Four-photon Rabi model with a Kerr term: can a converged truncation be trusted?

A doublet (σz = ±1, σ₊ = σ₋† = |↑⟩⟨↓|) couples to an untruncated oscillator a. In units of a's quantum,
H = a†a + 2.5σz + 0.03a†²a² + 0.01(a⁴ + a†⁴)(σ₊ + σ₋).
Among the states that H connects to |1,↓⟩ (one quantum), the lowest level seems to settle when a few are kept. Is that plateau the sector's ground energy?

Bounds are rounded outwards (lower ones down, upper ones up). Gaps and percentages come from the printed numbers, and the percentage for the plateau is rounded up.

a⁴σ₊ annihilates |1,↓⟩, and a†⁴σ₊ and a†⁴σ₋ alternately generate |1,↓⟩, |5,↑⟩, |9,↓⟩, |13,↑⟩, |17,↓⟩, …. In this chain d(n) = ⟨n|H|n⟩ and β(n) = ⟨n−1|H|n⟩², counting sites from 0.
|8j+1,↓⟩: d(2j) = (8j+1) − 2.5 + 0.03(8j+1)(8j) = 1.92j² + 8.24j − 1.5, β(2j) = 0.0001(8j+1)(8j)(8j−1)(8j−2).
|8j+5,↑⟩: d(2j+1) = (8j+5) + 2.5 + 0.03(8j+5)(8j+4) = 1.92j² + 10.16j + 8.1, β(2j+1) = 0.0001(8j+5)(8j+4)(8j+3)(8j+2).
Thus d = −1.5, 8.1, 8.66, 20.18, 22.66, 36.1, 40.5, 55.86, … and β = 0, 0.012, 0.3024, 1.716, 5.712, 14.364, 30.36, 57.0024, ….

Cut after sites 1, 2, 3, 4, 6 and 8, the chain gives the upper bounds −1.50124983, −1.50125372, −1.50125375, −1.50125375, −1.50125375 and −1.50125375.

Further along, a flat wave of alternating sign has about this energy:
n | (d(n) + d(n+1))/2 | β(n+1) | β(n+2) | mean d minus both √β
2 | 14.42 | 1.716 | 5.712 | 10.7
4 | 29.38 | 14.364 | 30.36 | 20.1
10 | 97.3 | 357.588 | 508.5024 | 55.8
20 | 287.3 | 4859.484 | 5859.9024 | 141
40 | 955.3 | 71454.636 | 78708.3024 | 407
100 | 5263.3 | 2650742.172 | 2757426.3024 | 1975
200 | 20123.3 | 41681356.332 | 42517572.3024 | 7147
400 | 78643.3 | 661112600.652 | 667734024.3024 | 27091

For any weight q > 0, a link can lower the energy by at most qψ(n)² + (β/q)ψ(n−1)², by a completed square. So H ≥ diag R, with R(n) = d(n) − q(n) − β(n+1)/q(n+1) and q(0) = 0. The weights q(2j) = 0.025(8j+1)(8j) and q(2j+1) = 0.025(8j+5)(8j+4) give
R(2j) = 1.92j² + 8.24j − 1.5 − 0.025(8j+1)(8j) − 0.004(8j+3)(8j+2) = 0.064j² + 7.88j − 1.524,
R(2j+1) = 1.92j² + 10.16j + 8.1 − 0.025(8j+5)(8j+4) − 0.004(8j+7)(8j+6) = 0.064j² + 7.944j + 7.432.
So the lowest energy is E ≥ R(0) = −1.524.

Now keep up to 4 sites exact. Beyond site 3, R(n) ≥ R(4) = 14.492 ≥ x = −1.50127, so there the pivots of H − x, eliminated inwards by p(n) = d(n) − x − β(n+1)/p(n+1), are at least q(n). From q(4) = 6.8, rounding down:
p(3): 21.68127 − 5.712/6.8 → 20.84127
p(2): 10.16127 − 1.716/20.84127 → 10.07893
p(1): 9.60127 − 0.3024/10.07893 → 9.57126
p(0): 0.00127 − 0.012/9.57126 → 0.00001
All are positive, so E ≥ −1.50127. Each row below is a separate certificate, whose pivots keep more digits than the worked ones. With S = d(0) − E ≈ 0.00125:
last site kept | lower (pivots) | upper (chain cut there) | gap/S | time
1 | −1.501273 | −1.501249 | 0.019 | 5 ms
2 | −1.50125390 | −1.50125372 | 1.4e-4 | 7 ms
3 | −1.5012537547 | −1.5012537534 | 1.0e-6 | 5 ms

So the plateau is the lowest level, to within 0.0004% of S. The last trial state peaks on site 0, |1,↓⟩, with ⟨a†a⟩ ≈ 1.00 and ⟨σz⟩ ≈ −1.000 (uncertified). The first bound is short by 1820% of S.